H₄³⁺ as a triangle with a tail: a lower bound from the local energy of a combination of Slater functions

An electron moves around these fixed nuclei, with positions (x, y, z) in bohr:
  1: charge 1 at (0.71, 0, 0)
  2: charge 1 at (−2.75, 2, 0)
  3: charge 1 at (−2.75, −2, 0)
  4: charge 1 at (4.8, 0, 0)
E is the ground-state energy. In atomic units, without the constant repulsion between the nuclei, H = −∇²/2 + V, where V is the sum over the nuclei of −(charge)/(distance from the nucleus). Write Δ for ∇².
A variational calculation with many Gaussians gives E ≈ −1.2792 (computed). The task is to prove a lower bound without a basis set.

Terms that are alike share a coefficient, and are written as sums:
  Σ is over all the nuclei
  Σ_A is over nucleus 1
  Σ_B is over nuclei 2 and 3
  Σ_K is over the pairs (1, 2) and (1, 3), 4.0 apart
  Σ_L is over the pair (2, 3), 4.0 apart
  Σ_M is over the pair (1, 4), 4.1 apart
  Σ_T is over the triple (1, 2, 3)
Inside a sum, a, b and d are the electron's distances from the first, second and third nucleus. So |∇a| = 1 and Δa = 2/a, and c = ∇a·∇b is the cosine of the angle between the directions to the two nuclei. Also r² = x² + y² + z².

For a positive function P, which may have cusps but no kink across a surface, the local energy of φ = P is
  W = Hφ/φ = V − ΔP/(2P).
For any state ψ, integration by parts gives ⟨ψ|H − W|ψ⟩ = ∫|∇ψ − ψ∇φ/φ|²/2 ≥ 0, so E ≥ inf W (Barta's inequality). If P is a linear combination of fixed functions, W ≥ a given bound is one linear constraint on the coefficients for each point, so the best bound comes from linear programs, and needs no integrals. Only a few constraints are active. Adding a multiple of f to P changes W at the rate ((V − W)f − Δf/2)/P. The sum of these rates, weighted by the active constraints' Lagrange multipliers, is the rate at which the best bound starts to change, so it gives the coefficient's sign. The exception is an f that outgrows P far away, as a negative coefficient would then make P negative. Limits are for ε → 0⁺. Where W diverges, the constraint is that its leading coefficient is not negative, and the rates are those of that coefficient. The rates use the printed coefficients. Multipliers and optimized values are only computed. The multipliers add up to 1, apart from those where W diverges, and negligible ones are left out. “Proved” means that P > 0 and W ≥ the bound were verified for all configurations by interval arithmetic on boxes, with 1/r as a coordinate far away, and with each pole bounded through its coefficient. Proved bounds are rounded down, and the gaps and their percentages come from the bounds and E as printed.

Far away, W tends to −k²/2 if P falls off as exp(−kr), so the bound can only approach E if k ≤ √(−2E) ≈ 1.60. Start with equal orbitals on all the nuclei, P = Σ(exp(−1.4a)). At a nucleus, W has a pole with coefficient 1.4/P minus the charge. For one nucleus of each kind:
  nucleus 1: P ≈ 1.011, coefficient 0.385
  nucleus 2: P ≈ 1.007, coefficient 0.390
  nucleus 4: P ≈ 1.003, coefficient 0.396
No pole is negative, and E ≥ −1.84 is proved, which leaves a gap of 0.56 to the computed E. W is lowest at (−1.5, 0, 0), 2.2 from nucleus 1, which is constraint (1).

Each new term comes from a scan of simple ones, with exponents and constants sized from the variational calculation. Every candidate in turn is added, with all the coefficients roughly optimized, and is set aside if that fails or makes them very large. One of the rest is picked by how close its bound comes to the computed E, with a penalty for a long formula. The other candidates shown are sampled afterwards, favouring those that gain, but leaving out any that beat it or nearly tie. Pairs of the candidates shown are tried too, though some may be skipped. A pair is kept only if it looks clearly better than those tried that include the term picked and have no tiny coefficient. The search also tries dropping a term that it added earlier. These tries are reported only when they are adopted.

Round 1. About 120 candidates are tried for a term βf, including these:
  f = Σ_K((a + b)² exp(−0.7a − 0.7b)), Δf = Σ_K((4(a + b)/a − 1.4(a + b)²/a + 4(a + b)/b − 1.4(a + b)²/b + 4(1 + c) − 5.6(1 + c)(a + b) + 0.98(1 + c)(a + b)²) exp(−0.7a − 0.7b)). It outgrows P far away, so β ≥ 0.
  f = Σ_L((a + b)² exp(−0.7a − 0.7b)), Δf = Σ_L((4(a + b)/a − 1.4(a + b)²/a + 4(a + b)/b − 1.4(a + b)²/b + 4(1 + c) − 5.6(1 + c)(a + b) + 0.98(1 + c)(a + b)²) exp(−0.7a − 0.7b)). It outgrows P far away, so β ≥ 0.
  f = Σ_B(a³ exp(−1.4a)), Δf = Σ_B((12a − 11.2a² + 1.96a³) exp(−1.4a)). It outgrows P far away, so β ≥ 0.
  f = Σ_L(exp(−1.4b)/(1 + a) + exp(−1.4a)/(1 + b)), Δf = Σ_L((−2.8/(a(1 + b)) + 1.96/(1 + b) − 2/(b(1 + b)²) + 2.8c/(1 + b)² + 2/(1 + b)³) exp(−1.4a) + (−2.8/(b(1 + a)) + 1.96/(1 + a) − 2/(a(1 + a)²) + 2.8c/(1 + a)² + 2/(1 + a)³) exp(−1.4b)).
With all the coefficients optimized again:
  f | rate at (1) | best β | bound
  Σ_K((a + b)² exp(−0.7a − 0.7b)) | 8.8 | 0.15 | −1.52
  Σ_L((a + b)² exp(−0.7a − 0.7b)) | 4.2 | 0.50 | −1.62
  Σ_B(a³ exp(−1.4a)) | 5.6 | 0.12 | −1.61
  Σ_L(exp(−1.4b)/(1 + a) + exp(−1.4a)/(1 + b)) | 0.038 | 2.3 | −1.80
Keep Σ_K((a + b)² exp(−0.7a − 0.7b)), so that P = Σ(exp(−1.4a)) + β Σ_K((a + b)² exp(−0.7a − 0.7b)).
With β = 0.15, E ≥ −1.53 is proved, which leaves a gap of 0.25.
At the optimum, the active constraints are:
  (1) (3, 0, 0), 1.8 from nucleus 4: multiplier 0.72
  (2) (−0.04, 0, 0), 0.75 from nucleus 1: multiplier 0.28

Round 2. About 120 candidates are tried for a term γf, including these:
  f = x exp(−2√(2 + r²)), Δf = (4r²x/(2 + r²) + 2r²x/((2 + r²)√(2 + r²)) − 10x/√(2 + r²)) exp(−2√(2 + r²)).
  f = Σ_M(exp(−0.7a − 0.7b)), Δf = Σ_M((−1.4/a − 1.4/b + 0.98(1 + c)) exp(−0.7a − 0.7b)).
  f = z² exp(−2√(5 + r²)), Δf = (2 + 4r²z²/(5 + r²) + 2r²z²/((5 + r²)√(5 + r²)) − 14z²/√(5 + r²)) exp(−2√(5 + r²)).
  f = Σ_K(exp(−0.28a − 1.12b)), Δf = Σ_K((−0.56/a − 2.24/b + 0.0784(17 + 8c)) exp(−0.28a − 1.12b)).
With all the coefficients optimized again:
  f | rates at (1), (2) | weighted sum | best γ | bound
  x exp(−2√(2 + r²)) | −0.0038, −0.011 | −0.0058 | no gain (meaning under about 1% of what is left to gain)
  Σ_M(exp(−0.7a − 0.7b)) | 0.28, −0.016 | 0.20 | 0.084 | −1.508
  z² exp(−2√(5 + r²)) | −0.0031, −0.017 | −0.0070 | −6.4 | −1.494
  Σ_K(exp(−0.28a − 1.12b)) | −0.0029, −0.019 | −0.0074 | no gain
Keep z² exp(−2√(5 + r²)), so that P = Σ(exp(−1.4a)) + β Σ_K((a + b)² exp(−0.7a − 0.7b)) + γz² exp(−2√(5 + r²)).
With γ = −6 and β = 0.2, E ≥ −1.5 is proved, which leaves a gap of 0.22.

Round 3. So far k = 1.4. Try other values in P = Σ(exp(−ka)) + β Σ_K((a + b)² exp(−0.5ka − 0.5kb)) + γz² exp(−2√(5 + r²)), optimizing the coefficients for each:
  k = 1.1: −1.496
  k = 1.2: −1.466
  k = 1.3: −1.468
  k = 1.4: −1.494
  k = 1.5: −1.554
Keep k = 1.2, so that P = Σ(exp(−1.2a)) + β Σ_K((a + b)² exp(−0.6a − 0.6b)) + γz² exp(−2√(5 + r²)).
With γ = −3 and β = 0.06, E ≥ −1.468 is proved, which leaves a gap of 0.19.
At the optimum, the active constraints are:
  (1) (−1.85, 0.96, 0), 1.4 from nucleus 2: multiplier 0.63
  (2) (−0.4, 0, 1), 1.5 from nucleus 1: multiplier 0.23
  (3) (0.16, 0, 0), 0.55 from nucleus 1: multiplier 0.14

Round 4. About 120 candidates are tried for a term δf, including these:
  f = Σ_K(exp(−0.96a − 0.24b)), Δf = Σ_K((−1.92/a − 0.48/b + 0.0576(17 + 8c)) exp(−0.96a − 0.24b)).
  f = Σ_T(exp(−0.4a − 0.4b − 0.4d)).
  f = Σ_L(exp(−0.6a − 0.6b)), Δf = Σ_L((−1.2/a − 1.2/b + 0.72(1 + c)) exp(−0.6a − 0.6b)).
  f = Σ_B(exp(−1.2a)), Δf = Σ_B((1.44 − 2.4/a) exp(−1.2a)).
With all the coefficients optimized again:
  f | rates at (1), (2), (3) | weighted sum | best δ | bound
  Σ_K(exp(−0.96a − 0.24b)) | 0.0034, 0.19, 0.26 | 0.082 | 0.24 | −1.463
  Σ_T(exp(−0.4a − 0.4b − 0.4d)) | 0.062, 0.040, −0.014 | 0.046 | 1.6 | −1.420
  Σ_L(exp(−0.6a − 0.6b)) | 0.062, −0.0051, −0.026 | 0.034 | 0.11 | −1.464
  Σ_B(exp(−1.2a)) | 0.000056, −0.043, −0.061 | −0.018 | no gain
Keep Σ_T(exp(−0.4a − 0.4b − 0.4d)), so that P = Σ(exp(−1.2a)) + β Σ_K((a + b)² exp(−0.6a − 0.6b)) + γz² exp(−2√(5 + r²)) + δ Σ_T(exp(−0.4a − 0.4b − 0.4d)).
With δ = 2, γ = −2 and β = 0.035, E ≥ −1.423 is proved, which leaves a gap of 0.14.

Round 5. About 120 candidates are tried for a term ηf, including these:
  f = Σ_B(exp(−2a)), Δf = Σ_B((4 − 4/a) exp(−2a)).
  f = Σ_M((a − b)² exp(−0.6a − 0.6b)), Δf = Σ_M((4(a − b)/a − 1.2(a − b)²/a − 4(a − b)/b − 1.2(a − b)²/b + 4(1 − c) + 0.72(1 + c)(a − b)²) exp(−0.6a − 0.6b)).
  f = Σ_K(b² exp(−1.2a)), Δf = Σ_K((6 − 2.4b²/a + 1.44b² − 4.8bc) exp(−1.2a)).
  f = Σ_L(exp(−0.96a − 0.24b) + exp(−0.24a − 0.96b)), Δf = Σ_L((−1.92/a − 0.48/b + 0.0576(17 + 8c)) exp(−0.96a − 0.24b) + (−0.48/a − 1.92/b + 0.0576(17 + 8c)) exp(−0.24a − 0.96b)).
  f = Σ_M(ab exp(−a − b)), Δf = Σ_M((2a/b + 2b/a − 4a − 4b + 2c + 2ab − 2ac − 2bc + 2abc) exp(−a − b)).
With all the coefficients optimized again:
  f | best η | bound
  Σ_B(exp(−2a)) | no gain
  Σ_M((a − b)² exp(−0.6a − 0.6b)) | −0.063 | −1.383
  Σ_K(b² exp(−1.2a)) | 0.0069 | −1.414
  Σ_L(exp(−0.96a − 0.24b) + exp(−0.24a − 0.96b)) | −0.30 | −1.415
  Σ_M(ab exp(−a − b)) | 0.57 | −1.369
Keep Σ_M(ab exp(−a − b)), so that P = Σ(exp(−1.2a)) + β Σ_K((a + b)² exp(−0.6a − 0.6b)) + γz² exp(−2√(5 + r²)) + δ Σ_T(exp(−0.4a − 0.4b − 0.4d)) + η Σ_M(ab exp(−a − b)).
With η = 0.6, δ = 3.4, γ = −0.5 and β = 0, E ≥ −1.37 is proved, which leaves a gap of 0.091.

Round 6. The term Σ_K((a + b)² exp(−0.6a − 0.6b)) now adds little, as the others alone can reach −1.369.
Drop it, so that P = Σ(exp(−1.2a)) + γz² exp(−2√(5 + r²)) + δ Σ_T(exp(−0.4a − 0.4b − 0.4d)) + η Σ_M(ab exp(−a − b)).
With η = 0.6, δ = 3.4 and γ = −0.5, E ≥ −1.37 is proved, which leaves a gap of 0.091.
At the optimum, the active constraints are:
  (1) (0, 0, 0.9), 1.1 from nucleus 1: multiplier 0.44
  (2) (1.63, 0, 0), 0.92 from nucleus 1: multiplier 0.3
  (3) (0, 0.8, 0), 1.1 from nucleus 1: multiplier 0.26

Round 7. About 120 candidates are tried for a term βf, including these:
  f = Σ_L(exp(−0.6a − 1.2b) + exp(−1.2a − 0.6b)), Δf = Σ_L((−1.2/a − 2.4/b + 1.8 + 1.44c) exp(−0.6a − 1.2b) + (−2.4/a − 1.2/b + 1.8 + 1.44c) exp(−1.2a − 0.6b)).
  f = Σ_A(exp(−1.2a)), Δf = Σ_A((1.44 − 2.4/a) exp(−1.2a)).
  f = Σ_L((a − b) exp(−1.2a) + (b − a) exp(−1.2b)), Δf = Σ_L((2/a − 2/b − 4.8 + 2.4b/a + 1.44a − 1.44b + 2.4c) exp(−1.2a) + (−2/a + 2/b − 4.8 + 2.4a/b − 1.44a + 1.44b + 2.4c) exp(−1.2b)).
  f = Σ_K(exp(−1.2a)/(5 + b)), Δf = Σ_K((−2.4/(a(5 + b)) + 1.44/(5 + b) − 2/(b(5 + b)²) + 2.4c/(5 + b)² + 2/(5 + b)³) exp(−1.2a)).
With all the coefficients optimized again:
  f | rates at (1), (2), (3) | weighted sum | best β | bound
  Σ_L(exp(−0.6a − 1.2b) + exp(−1.2a − 0.6b)) | −0.0078, −0.0011, −0.0086 | −0.0060 | −0.57 | −1.366
  Σ_A(exp(−1.2a)) | 0.030, 0.10, 0.025 | 0.050 | 0.95 | −1.343
  Σ_L((a − b) exp(−1.2a) + (b − a) exp(−1.2b)) | 0.054, 0.0058, 0.080 | 0.046 | 0.057 | −1.367
  Σ_K(exp(−1.2a)/(5 + b)) | 0.016, 0.0054, 0.019 | 0.014 | 5.5 | −1.357
Keep Σ_A(exp(−1.2a)), so that P = Σ(exp(−1.2a)) + γz² exp(−2√(5 + r²)) + δ Σ_T(exp(−0.4a − 0.4b − 0.4d)) + η Σ_M(ab exp(−a − b)) + β Σ_A(exp(−1.2a)).
With β = 1, η = 0.8, δ = 6 and γ = −0.7, E ≥ −1.345 is proved, which leaves a gap of 0.066.
At the optimum, the active constraints are:
  (1) (0.1, 1, 0), 1.2 from nucleus 1: multiplier 0.522
  (2) (0.1, 0, 1.1), 1.3 from nucleus 1: multiplier 0.34
  (3) (−2.35, 1.7, 0), 0.50 from nucleus 2: multiplier 0.13
  (4) (1.9, 0, 0), 1.2 from nucleus 1: multiplier 0.008

Round 8. About 120 candidates are tried for a term ζf, including these:
  f = Σ_A(a² exp(−2a)), Δf = Σ_A((6 − 12a + 4a²) exp(−2a)).
  f = Σ_M((a − b)² exp(−0.6a − 0.6b)).
  f = Σ_M((a + b)² exp(−0.6a − 0.6b)), Δf = Σ_M((4(a + b)/a − 1.2(a + b)²/a + 4(a + b)/b − 1.2(a + b)²/b + 4(1 + c) − 4.8(1 + c)(a + b) + 0.72(1 + c)(a + b)²) exp(−0.6a − 0.6b)). It outgrows P far away, so ζ ≥ 0.
  f = Σ_K(exp(−a − b)), Δf = Σ_K((−2/a − 2/b + 2 + 2c) exp(−a − b)).
  f = Σ_K(exp(−0.6a − 0.6b)/(a + b)), Δf = Σ_K((−1.2/(a(a + b)) − 1.2/(b(a + b)) + 0.72(1 + c)/(a + b) − 2/(a(a + b)²) − 2/(b(a + b)²) + 2.4(1 + c)/(a + b)² + 4(1 + c)/(a + b)³) exp(−0.6a − 0.6b)).
  f = Σ_K((a + b) exp(−0.6a − 0.6b)), Δf = Σ_K((2/a − 1.2(a + b)/a + 2/b − 1.2(a + b)/b − 2.4(1 + c) + 0.72(1 + c)(a + b)) exp(−0.6a − 0.6b)). It outgrows P far away, so ζ ≥ 0.
With all the coefficients optimized again:
  f | rates at (1), (2), (3), (4) | weighted sum | best ζ | bound
  Σ_A(a² exp(−2a)) | 0.11, 0.13, −0.024, 0.14 | 0.10 | 0.14 | −1.332
  Σ_M((a − b)² exp(−0.6a − 0.6b)) | 0.023, 0.035, −0.044, −0.13 | 0.017 | 0.087 | −1.342
  Σ_M((a + b)² exp(−0.6a − 0.6b)) | −0.044, 0.046, −0.30, −0.24 | −0.048 | no gain
  Σ_K(exp(−a − b)) | 0.010, −0.00050, 0.018, −0.0069 | 0.0073 | 3.0 | −1.334
  Σ_K(exp(−0.6a − 0.6b)/(a + b)) | 0.011, 0.0014, 0.012, −0.0073 | 0.0077 | 3.6 | −1.331
  Σ_K((a + b) exp(−0.6a − 0.6b)) | 0.052, 0.088, −0.38, −0.049 | 0.0073 | no gain
Keep Σ_K(exp(−0.6a − 0.6b)/(a + b)), so that P = Σ(exp(−1.2a)) + γz² exp(−2√(5 + r²)) + δ Σ_T(exp(−0.4a − 0.4b − 0.4d)) + η Σ_M(ab exp(−a − b)) + β Σ_A(exp(−1.2a)) + ζ Σ_K(exp(−0.6a − 0.6b)/(a + b)).
With ζ = 3, β = 1.7, η = 1.6, δ = 5 and γ = −0.1, E ≥ −1.333 is proved, which leaves a gap of 0.054.

In all, P = Σ(exp(−1.2a)) − 0.1z² exp(−2√(5 + r²)) + 5 Σ_T(exp(−0.4a − 0.4b − 0.4d)) + 1.6 Σ_M(ab exp(−a − b)) + 1.7 Σ_A(exp(−1.2a)) + 3 Σ_K(exp(−0.6a − 0.6b)/(a + b))
gives E ≥ −1.333. The gap is 4.2% of the binding energy, −E.